# A lower bound from local energies: one C–C π bond and two unpaired electrons of triplet 1-azabutadiene with its H5–C1–C2–C3 dihedral at 115°

Triplet 1-azabutadiene (C₃H₅N, SMILES C=CC=N, with its heavy atoms numbered from the left), turned about its C1–C2 bond so that the dihedral H5–C1–C2–C3 is 115° (from 177°). Bond lengths in Å: C2–C3 1.40. We keep 4 electrons in 4 atom-centred combinations of ROHF/6-31G* orbitals of the triplet, and freeze the other 26. They are 1 = p(C1), 2 = p(C2), 3 = p(C3), 4 = p(N). Only the Coulomb integrals (pp|qq) are kept, and the mean field of the others is included in h. Off-diagonal elements of h that are smaller than 20 millihartree are dropped.

H = Σ h_pq E_pq + ½ Σ (pq|rs) (E_pq E_rs − δ_qr E_ps), where E_pq = a†_p↑ a_q↑ + a†_p↓ a_q↓. It is defined by these rounded integrals, in units of 10 millihartree, with h_pq = h_qp and (pq|rs) = (qp|rs) = (rs|pq). Any others are zero.
h11 = −105, h22 = −122, h33 = −120, h44 = −120, h12 = −6, h23 = −16
(11|11) = 54, (11|22) = 31, (11|33) = 22, (11|44) = 15, (22|22) = 59, (22|33) = 33, (22|44) = 23, (33|33) = 59, (33|44) = 34, (44|44) = 64

Proved bounds are rounded outwards, and the gaps between them come from the printed numbers. Means, estimates and other approximate numbers below are rounded one at a time, so a list of them can miss its exact total in the last digit, and one that shows as zero may just be small. The bounds and gains that are used to compare choices come from unrounded coefficients, so a proof with rounded ones can differ from them. Choices that are combined are tuned again together, so their gains do not simply add.

The aim is to bound the lowest energy E with three up and one down electron from below, using only a guess at the sizes of the ground state's amplitudes.

## A trial state

For an upper bound use a Gutzwiller state ψ. Start from the determinant with these molecular orbitals, given as unnormalized combinations of orbitals 1 to 4:
two electrons in (9, 16, 20, 0)
one up electron in each of (0, 0, 0, 1) and (20, −2, −7, 0)
Expand it in occupations of the original orbitals, and multiply each term by g_p for every doubly occupied p, with g = (0.35, 0.95, 0.5, 1).
Let z1 be the number of electrons in orbital 1 minus one, m1 its up electrons minus its down electrons, and so on. Summing exactly over the determinants of ψ gives, after rounding,
⟨z⟩ ≈ (0.01, 0.03, −0.04, 0.00)
⟨z²⟩ ≈ (0.03, 0.33, 0.32, 0.00)
The off-diagonal elements of h contribute −31.57 to its energy and the rest of H −300.18, both rounded up, so E ≤ −331.75.

## One square for each pair of determinants

Choose any positive number u_I for each determinant I. If H connects I and J by the element t, take the vector v = u_J |I⟩ ± u_I |J⟩, with the sign of t. The nonnegative operator |t| v v†/(u_I u_J) has that same element, and has |t| u_J/u_I and |t| u_I/u_J on its diagonal. Subtracting one of these for every such pair leaves a diagonal operator, with the values
e_I = H_II − Σ_J |H_IJ| u_J/u_I, summed over J ≠ I.
So E is at least the lowest of these local energies, which is Barta's inequality. The off-diagonal elements of H are the h_pq, for an electron that moves between p and q. Measure the local energies from −309, the lowest H_II, and write a determinant by what each orbital holds.

Taking every u = 1 gives Gershgorin's bound.

The lowest local energies are those of these determinants, and of any with the same sum:
|↑↓↑↑⟩: 0 − 2·16 − 2·6 = −44
|↑↑↓↑⟩: 0 − 2·16 = −32
|↑20↑⟩: 22 − 2·16 − 6 = −16
So E ≥ −309 − 44 = −353. The mean local energy, weighted by u², is about 2.50.
That mean is the energy of u itself when the signs are ignored, so no choice of u can give a bound above it.

## Improving the guess

Raising u for a determinant raises its own local energy and lowers its neighbours'. So u should grow where the local energy is lowest. Take u to be a product of factors g^f, like a Jastrow factor, where each f is a simple function of the occupations. These are the families to try:
- each orbital's charge: z1, z2, z3, z4
- Gutzwiller factors: z1², z2², z3², z4²
- each orbital's spin: m1, m2, m3, m4
- spins across the strong hops: m1 m2, m2 m3
- charges across the strong hops: z1 z2, z2 z3
- both ends of a strong hop charged: z1² z2², z2² z3²
- other pairs of charges: z1 z3, z1 z4, z2 z4, z3 z4
A family is promising if it accounts for much of the variation in the local energy. So each round shows the share of its variance, weighted by u², that a least-squares fit gains from the family. But the bound depends only on the lowest local energies, so a family helps only if it tells those determinants from their neighbours. The last column is the lowest local energy with that family added, when all the g are tuned to make it highest (computed, not proved). We take the best by that column, for up to four rounds. After each choice we tune the g with a preference for values near 1, round them, and then adjust them in steps of 0.01 to raise the bound. That preference, as well as the rounding, can leave the bound below the value in the table.

## Round 1

| family | share of the variance | lowest local energy |
| --- | --- | --- |
| each orbital's charge | 11% | −44.0 |
| Gutzwiller factors | 72% | −25.9 |
| each orbital's spin | 45% | −34.2 |
| spins across the strong hops | 43% | −27.8 |
| charges across the strong hops | 7% | −30.0 |
| both ends of a strong hop charged | 7% | −30.0 |
| other pairs of charges | 68% | −44.0 |

Take Gutzwiller factors. Tuning, rounding and adjusting the g gives
u = 0.29^(z1²) · 1.11^(z2²) · 0.62^(z3²)

The lowest local energies are those of these determinants, and of any with the same sum, where the ratios are shown rounded:
|↑↓↑↑⟩: 0 − 32·0.6882 − 12·0.3219 ≈ −25.89
|↑20↑⟩: 22 − 32·1.4531 − 6·0.2613 ≈ −26.07
|2↑0↑⟩: 26 − 16·1.790 − 6·3.828 ≈ −25.61
So E ≥ −309 − 26.07 = −335.07. The mean local energy, weighted by u², is about −0.75.

## Round 2

| family | share of the variance | lowest local energy |
| --- | --- | --- |
| each orbital's charge | 11% | −24.5 |
| each orbital's spin | 12% | −24.1 |
| spins across the strong hops | 12% | −24.2 |
| charges across the strong hops | 1% | −25.9 |
| both ends of a strong hop charged | 1% | −25.9 |
| other pairs of charges | 1% | −25.9 |

Take each orbital's spin. Tuning, rounding and adjusting the g gives
u = 0.65^(z1²) · 0.96^(z2²) · 0.74^(z3²) · 2.12^(m1) · 0.67^(m2) · 0.7^(m3)

The lowest local energies are those of these determinants, and of any with the same sum, where the ratios are shown rounded:
|↑↓↑↑⟩: 0 − 32·0.6800 − 12·0.1972 ≈ −24.13
|20↑↑⟩: 21 − 6·5.071 − 16·0.738 − 6·0.506 ≈ −24.27
|↑20↑⟩: 22 − 16·1.471 − 16·1.347 − 6·0.214 ≈ −24.37
So E ≥ −309 − 24.38 = −333.38. The mean local energy, weighted by u², is about −9.31.

## Round 3

| family | share of the variance | lowest local energy |
| --- | --- | --- |
| each orbital's charge | 11% | −22.8 |
| spins across the strong hops | 1% | −24.1 |
| charges across the strong hops | 1% | −24.1 |
| both ends of a strong hop charged | 1% | −24.1 |
| other pairs of charges | 1% | −24.1 |

Take each orbital's charge. Tuning, rounding and adjusting the g gives
u = 0.6^(z1²) · 0.97^(z2²) · 0.7^(z3²) · 2.18^(m1) · 0.67^(m2) · 0.7^(m3) · 1.13^(z1) · 0.98^(z2) · 0.9^(z3)

The lowest local energies are those of these determinants, and of any with the same sum, where the ratios are shown rounded:
|↑↓↑↑⟩: 0 − 16·0.70767 − 16·0.59685 − 6·0.20625 − 6·0.15513 ≈ −23.04
|↓↑↑↑⟩: 0 − 6·2.1835 − 6·1.6423 ≈ −22.95
|20↑↑⟩: 21 − 6·4.848 − 16·0.752 − 6·0.458 ≈ −22.87
So E ≥ −309 − 23.05 = −332.05. The mean local energy, weighted by u², is about −9.53.

## Round 4

| family | share of the variance | lowest local energy |
| --- | --- | --- |
| spins across the strong hops | 1% | −22.8 |
| charges across the strong hops | 1% | −22.8 |
| both ends of a strong hop charged | 1% | −22.8 |
| other pairs of charges | 1% | −22.8 |

None of these beats the previous table's best by more than 2 millihartree, so stop.

## Where the slack is

The bound is about 0.30 below the upper bound. In ψ the squares account for 0.02 of that, and local energies above the lowest for 0.28. A perfect u would give about −331.78 (computed, not proved), which is the lowest energy if every off-diagonal element of H is made negative. That is E itself, to these digits, so the fermions' signs cost nothing here.

## Result

So −332.05 ≤ E ≤ −331.75 is proved for this Hamiltonian. The window is 0.30 wide (about 3.0 millihartree). Diagonalizing in floating point gives E ≈ −331.78, which isn't part of the proof.

# The same method for 5 electrons in 5 orbitals of CH₃O···H···BeH with H1 1.19 Å from O and 1.51 Å from Be

The reacting complex CH₃O···H···BeH, with H1 1.19 Å from O and 1.51 Å from Be, in a straight line. Its heavy atoms lie in the xy plane. We keep 5 electrons in 5 atom-centred combinations of ROHF/6-31G orbitals of the doublet, and freeze the other 18. They are 1 = s(H1), 2 = sp(O), 3 = sp(Be), 4 = pz(O), 5 = p(Be). Only the Coulomb integrals (pp|qq) and the larger exchange integrals (pq|pq) are kept, and the mean field of the others is included in h.

H = Σ h_pq E_pq + ½ Σ (pq|rs) (E_pq E_rs − δ_qr E_ps), where E_pq = a†_p↑ a_q↑ + a†_p↓ a_q↓. It is defined by these rounded integrals, in units of 10 millihartree, with h_pq = h_qp and (pq|rs) = (qp|rs) = (rs|pq). Any others are zero.
h11 = −203, h22 = −286, h33 = −130, h44 = −269, h55 = −103, h12 = −32, h13 = −32, h23 = 4
(11|11) = 94, (11|22) = 48, (11|33) = 40, (11|44) = 40, (11|55) = 28, (22|22) = 88, (22|33) = 25, (22|44) = 72, (22|55) = 19, (33|33) = 45, (33|44) = 23, (33|55) = 36, (44|44) = 76, (44|55) = 18, (55|55) = 37
(24|24) = 5, (35|35) = 5

The aim is to bound the lowest energy E with three up and two down electrons from below, using only a guess at the sizes of the ground state's amplitudes.

## A trial state

For an upper bound use a Gutzwiller state ψ. Start from the determinant with these molecular orbitals, given as unnormalized combinations of orbitals 1 to 5:
two electrons in each of (7, 10, 5, 0, 0) and (0, 0, 0, 1, 0)
one up electron in (4, −7, 10, 0, 0)
Expand it in occupations of the original orbitals, and multiply each term by g_p for every doubly occupied p, with g = (0.9, 0.6, 0.7, 1, 1).
Summing exactly over the determinants of ψ gives, after rounding,
⟨z⟩ ≈ (−0.16, 0.28, −0.12, 1.00, −1.00)
⟨z²⟩ ≈ (0.44, 0.36, 0.29, 1.00, 1.00)
The off-diagonal elements of h contribute −84.794 to its energy and the rest of H −692.726, both rounded up, so E ≤ −777.52.

## One square for each pair of determinants

The off-diagonal elements of H are the h_pq, for an electron that moves between p and q, and the exchange integrals (pq|pq), for two opposite spins that change places or a pair that moves. Measure the local energies from −704, the lowest H_II, and write a determinant by what each orbital holds.

Taking every u = 1 gives Gershgorin's bound.

The lowest local energies are those of these determinants, and of any with the same sum:
|↑↓02↑⟩: 0 − 3·32 − 4 = −100
|↓↑↑20⟩: 1 − 4·32 = −127
|022↑0⟩: 21 − 4·32 − 5 = −112
So E ≥ −704 − 127 = −831. The mean local energy, weighted by u², is about 12.52.

## Improving the guess

Take u to be a product of factors g^f, like a Jastrow factor, where each f is a simple function of the occupations. These are the families to try:
- each orbital's charge: z1, z2, z3, z4, z5
- Gutzwiller factors: z1², z2², z3², z4², z5²
- each orbital's spin: m1, m2, m3, m4, m5
- spins across the strong hops: m1 m2, m1 m3
- charges across the strong hops: z1 z2, z1 z3
- both ends of a strong hop charged: z1² z2², z1² z3²
- other pairs of charges: z1 z4, z1 z5, z2 z3, z2 z4, z3 z5
- other coupled spins: m2 m3, m2 m4, m3 m5
The last column is the lowest local energy with that family added, when all the g are tuned to make it highest (computed, not proved).

## Round 1

| family | share of the variance | lowest local energy |
| --- | --- | --- |
| each orbital's charge | 77% | −127.0 |
| Gutzwiller factors | 6% | −119.7 |
| each orbital's spin | 2% | −112.9 |
| spins across the strong hops | 7% | −117.2 |
| charges across the strong hops | 2% | −122.3 |
| both ends of a strong hop charged | 1% | −122.2 |
| other pairs of charges | 11% | −127.0 |
| other coupled spins | 0% | −112.0 |

Take other coupled spins. Tuning, rounding and adjusting the g gives
u = 1.14^(m2 m3)

The lowest local energies are those of these determinants, and of any with the same sum, where the ratios are shown rounded:
|↓↑↑20⟩: 1 − 128·0.8772 ≈ −111.28
|02↑20⟩: 2 − 32·1.1400 − 36·1.0000 − 32·0.8772 ≈ −98.55
|022↑0⟩: 21 − 133·1.00 ≈ −112.00
So E ≥ −704 − 112 = −816. The mean local energy, weighted by u², is about 12.35.

## Round 2

| family | share of the variance | lowest local energy |
| --- | --- | --- |
| each orbital's charge | 77% | −95.4 |
| Gutzwiller factors | 6% | −102.1 |
| each orbital's spin | 3% | −112.0 |
| spins across the strong hops | 7% | −102.6 |
| charges across the strong hops | 2% | −99.6 |
| both ends of a strong hop charged | 1% | −99.7 |
| other pairs of charges | 12% | −93.5 |

Take other pairs of charges. Tuning, rounding and adjusting the g gives
u = 1.35^(m2 m3) · 1.04^(z1 z4) · 0.98^(z1 z5) · 1.39^(z2 z3) · 1.06^(z2 z4) · 0.94^(z3 z5)

The lowest local energies are those of these determinants, and of any with the same sum, where the ratios are shown rounded:
|↑↓02↑⟩: 0 − 32·1.3638 − 32·0.7333 − 32·0.7123 − 4·0.9434 ≈ −93.67
|↓↑↑20⟩: 1 − 32·0.742559 − 32·0.741596 − 32·0.739886 − 32·0.738927 ≈ −93.81
|↑20↑↓⟩: 4 − 64·1.39 − 8·1.03 ≈ −93.20
So E ≥ −704 − 93.82 = −797.82. The mean local energy, weighted by u², is about 9.37.

## Round 3

| family | share of the variance | lowest local energy |
| --- | --- | --- |
| each orbital's charge | 81% | −93.2 |
| Gutzwiller factors | 8% | −84.0 |
| each orbital's spin | 3% | −93.5 |
| spins across the strong hops | 7% | −86.0 |
| charges across the strong hops | 1% | −84.4 |
| both ends of a strong hop charged | 1% | −86.5 |

Take Gutzwiller factors. Tuning, rounding and adjusting the g gives
u = 1.31^(m2 m3) · 1.43^(z1 z4) · 1.37^(z1 z5) · 1.02^(z2 z3) · 1.26^(z2 z4) · 0.91^(z3 z5) · 1.03^(z1²) · 0.89^(z2²) · 0.8^(z3²)

The lowest local energies are those of these determinants, and of any with the same sum, where the ratios are shown rounded:
|↑↓02↑⟩: 0 − 32·1.0612 − 32·0.7919 − 32·0.6873 − 4·0.8829 ≈ −84.82
|↓↑↑20⟩: 1 − 32·0.8447 − 32·0.6622 − 32·0.5975 − 32·0.5797 ≈ −84.89
|0↑220⟩: 22 − 32·1.51008 − 32·0.87995 − 32·0.70177 − 4·1.27559 − 5·0.53279 ≈ −84.70
So E ≥ −704 − 84.9 = −788.9. The mean local energy, weighted by u², is about 8.07.

## Round 4

| family | share of the variance | lowest local energy |
| --- | --- | --- |
| each orbital's charge | 82% | −78.1 |
| each orbital's spin | 2% | −83.8 |
| spins across the strong hops | 4% | −83.3 |
| charges across the strong hops | 0% | −84.0 |
| both ends of a strong hop charged | 0% | −84.0 |

Take each orbital's charge. Tuning, rounding and adjusting the g gives
u = 1.35^(m2 m3) · 1.41^(z1 z4) · 1.44^(z1 z5) · 1.02^(z2 z3) · 1.05^(z2 z4) · 0.88^(z3 z5) · 1.09^(z1²) · 0.71^(z2²) · 0.76^(z3²) · 0.94^(z1) · 1.35^(z2) · 0.82^(z3) · 1.64^(z4) · 0.59^(z5)

The lowest local energies are those of these determinants, and of any with the same sum, where the ratios are shown rounded:
|↓↑↑20⟩: 1 − 32·0.8829 − 32·0.6212 − 32·0.6061 − 32·0.3722 ≈ −78.44
|02↑20⟩: 2 − 32·1.13 − 32·0.68 − 32·0.62 − 4·0.70 ≈ −78.56
|↑20↑↓⟩: 4 − 32·1.2761 − 32·1.0903 − 8·0.8505 ≈ −78.53
So E ≥ −704 − 78.56 = −782.56. The mean local energy, weighted by u², is about −51.38.

## Where the slack is

The bound is about 5.04 below the upper bound. In ψ the squares account for 4.48 of that, and local energies above the lowest for 0.55. Rounding accounts for the remaining 0.01. A perfect u would give about −781.69 (computed, not proved), which is the lowest energy if every off-diagonal element of H is made negative. The rest of the way to E is the price of ignoring the signs, which can't all be favourable around every loop of moves.

## Result

So −782.56 ≤ E ≤ −777.52 is proved for this Hamiltonian. The window is 5.04 wide (about 50 millihartree). Diagonalizing in floating point gives E ≈ −777.61, which isn't part of the proof.